Ground-state bootstrap of a ring of quartic oscillators

On the whole of ℝ⁴, with ħ = 1, H = ½(p_x² + p_y² + p_z² + p_w²) + V and
  V = 0.5(x² + y² + z² + w²) + 0.1(x⁴ + y⁴ + z⁴ + w⁴) + 3[(x − w)² + (x − y)² + (y − z)² + (z − w)²].
Bound the ground energy E₀ on both sides.

Bounds, including derived ones, are rounded outwards (lower ones down, upper ones up). Widths, growth factors and percentages come from the printed numbers, and keep two significant digits.

Expanded, V = 0.1x⁴ + 0.1y⁴ + 0.1z⁴ + 0.1w⁴ + 6.5x² − 6xy − 6xw + 6.5y² − 6yz + 6.5z² − 6zw + 6.5w². The ground state is invariant under (x, y, z, w) → (−x, −y, −z, −w), (y, w) → (w, y), (x, z) → (z, x) and (x, y, z, w) → (y, x, w, z). The partial derivatives of V are
  V_x = 0.4x³ + 13x − 6y − 6w
  V_y = 0.4y³ − 6x + 13y − 6z
  V_z = 0.4z³ − 6y + 13z − 6w
  V_w = 0.4w³ − 6x − 6z + 13w
Stationarity, ⟨[H, O]⟩ = 0, gives
  O = xp_x: ⟨p_x²⟩ = 0.4⟨x⁴⟩ + 13⟨x²⟩ − 6⟨xy⟩ − 6⟨xw⟩
So E₀ = ⟨ε⟩, with ε = 0.3x⁴ + 0.3y⁴ + 0.3z⁴ + 0.3w⁴ + 13x² − 12xy − 12xw + 13y² − 12yz + 13z² − 12zw + 13w².

Every state has ⟨O†O⟩ ≥ 0, and the ground state also has ⟨O†[H, O]⟩ ≥ 0, as O cannot lower its energy. For O = ∂_x + W, with a polynomial W, these are ⟨P⟩ ≥ 0 and ⟨N⟩ ≥ 0, where
  P = xV_x + W² − W_x, N = ½V_xx − 2WV_x + 0.5|∇W|², and likewise in the other variables.

From below:
  O = ∂_x + 3.3x − y − 0.3z − w: P₁ = 0.4x⁴ + 23.89x² − 12.6xy − 1.98xz − 12.6xw + y² + 0.6yz + 2yw + 0.09z² + 0.6zw + w² − 3.3
  O = ∂_y − x + 3.3y − z − 0.3w: P₂ = 0.4y⁴ + x² − 12.6xy + 2xz + 0.6xw + 23.89y² − 12.6yz − 1.98yw + z² + 0.6zw + 0.09w² − 3.3
  O = ∂_z − 0.3x − y + 3.3z − w: P₃ = 0.4z⁴ + 0.09x² + 0.6xy − 1.98xz + 0.6xw + y² − 12.6yz + 2yw + 23.89z² − 12.6zw + w² − 3.3
  O = ∂_w − x − 0.3y − z + 3.3w: P₄ = 0.4w⁴ + x² + 0.6xy + 2xz − 12.6xw + 0.09y² + 0.6yz − 1.98yw + z² − 12.6zw + 23.89w² − 3.3
  ε − 0.5P₁ − 0.5P₂ − 0.5P₃ − 0.5P₄ = 0.1x⁴ + 0.1y⁴ + 0.1z⁴ + 0.1w⁴ + 0.01x² − 0.02xz + 0.01y² − 0.02yw + 0.01z² + 0.01w² + 6.6
This equals 6.595 + 0.02z² + 0.02w² + vᵀGv, where the positive pivots of G's Gaussian elimination show that it is a sum of squares:
  v = (w², z², yw, y², xz, x², 1), G = [0.1, 0, 0, −0.08, 0, 0, −0.005; 0, 0.1, 0, 0, 0, −0.08, −0.005; 0, 0, 0.16, 0, 0, 0, −0.01; −0.08, 0, 0, 0.1, 0, 0, 0.005; 0, 0, 0, 0, 0.16, 0, −0.01; 0, −0.08, 0, 0, 0, 0.1, 0.005; −0.005, −0.005, −0.01, 0.005, −0.01, 0.005, 0.005], pivots ≈ 0.10, 0.10, 0.16, 0.036, 0.16, 0.036, 0.0032
Hence E₀ ≥ 6.595.

From above:
  O = ∂_x + 3.7x: N₅ = −2.96x⁴ − 95.6x² + 44.4xy + 44.4xw + 13.345
  O = ∂_y + 3.7y: N₆ = −2.96y⁴ + 44.4xy − 95.6y² + 44.4yz + 13.345
  O = ∂_z + 3.7z: N₇ = −2.96z⁴ + 44.4yz − 95.6z² + 44.4zw + 13.345
  O = ∂_w + 3.7w: N₈ = −2.96w⁴ + 44.4xw + 44.4zw − 95.6w² + 13.345
  −ε − 0.136N₅ − 0.136N₆ − 0.136N₇ − 0.136N₈ = 0.10256x⁴ + 0.10256y⁴ + 0.10256z⁴ + 0.10256w⁴ + 0.0016x² − 0.0768xy − 0.0768xw + 0.0016y² − 0.0768yz + 0.0016z² − 0.0768zw + 0.0016w² − 7.25968
This is −7.34 plus a sum of squares, whose exact Gram matrix has size 9.
Hence E₀ ≤ 7.34.

Give weight 1 to x, y, z and w and weight 2 to each momentum. Both conditions, for all O up to a total weight, and stationarity, for products of two such O, form a semidefinite program in the moments. Its least and greatest ⟨H⟩ bound E₀, and its duals are checked exactly. The width between the bounds is relative to the zero-point energy, E₀ − min V ≈ 6.66.

constraints | free moments | lower | upper | width | seconds
⟨V⟩ with position moments only | 11 | 0 | none | — | 0.04
weight 2, without ⟨O†[H, O]⟩ ≥ 0 | 11 | 6.624 | none | — | 0.06
weight 2 (19 operators) | 11 | 6.624 | 6.700 | 0.011 | 0.1
weight 3 (55 operators) | 32 | 6.6592241 | 6.65956 | 5.0×10⁻⁵ | 0.5
weight 4 (140 operators) | 77 | 6.65923233 | 6.65923247 | 2.1×10⁻⁸ | 2

Trial states give E₀ ≤ 7.235 (Hartree product) and E₀ ≤ 6.65923234 (20 oscillator states a variable). The bootstrap's upper bound passes the first at weight 2.

With constraints left out at weight 3, each bound's distance from the opposite end of the best interval, [6.65923233, 6.65923234], grows by the factor in brackets:

restriction | lower | upper
momenta appear in no product | 6.659136 (×12) | 6.676 (×51)
no O above weight 2 mixes variables | 6.65884 (×48) | 6.6623 (×9.4)
no O above weight 2 mixes three variables | 6.6592226 (×1.2) | 6.65956 (×1.0)
⟨O†[H, O]⟩ ≥ 0 only to weight 2, stationarity kept | 6.624 (×4300) | 6.700 (×120)
⟨O†O⟩ only to weight 2 | 6.624 (×4300) | 6.700 (×120)

The same constraints bound other means. The further columns are uncertified.

mean of | certified at weight 3 | a loose optimum at weight 2, without ⟨O†[H, O]⟩ ≥ 0 | Hartree product state
x² | [0.20552, 0.20570] | 0.2140 | 0.14
xy | [0.08707, 0.08725] | 0.095 | 0 within 10⁻⁴
yw | [0.06814, 0.06831] | 0.076 | 0 within 10⁻⁴
x⁴ | [0.12572, 0.12672] | 0.04581 | 0.057
p_x² | [1.67737, 1.67755] | 1.66 | 1.81

The loose optimum has ⟨x⁴⟩/⟨x²⟩² = 1.00, as if |x| took a single value, while the true ratio is in [2.971, 3.001]. The covariance of x and y is in [0.08707, 0.08725], so they are correlated. A Gaussian with variances 0.14, 0.14, 0.14 and 0.14 gives E₀ ≤ 7.235, above the best upper bound by 8.6% of the zero-point energy.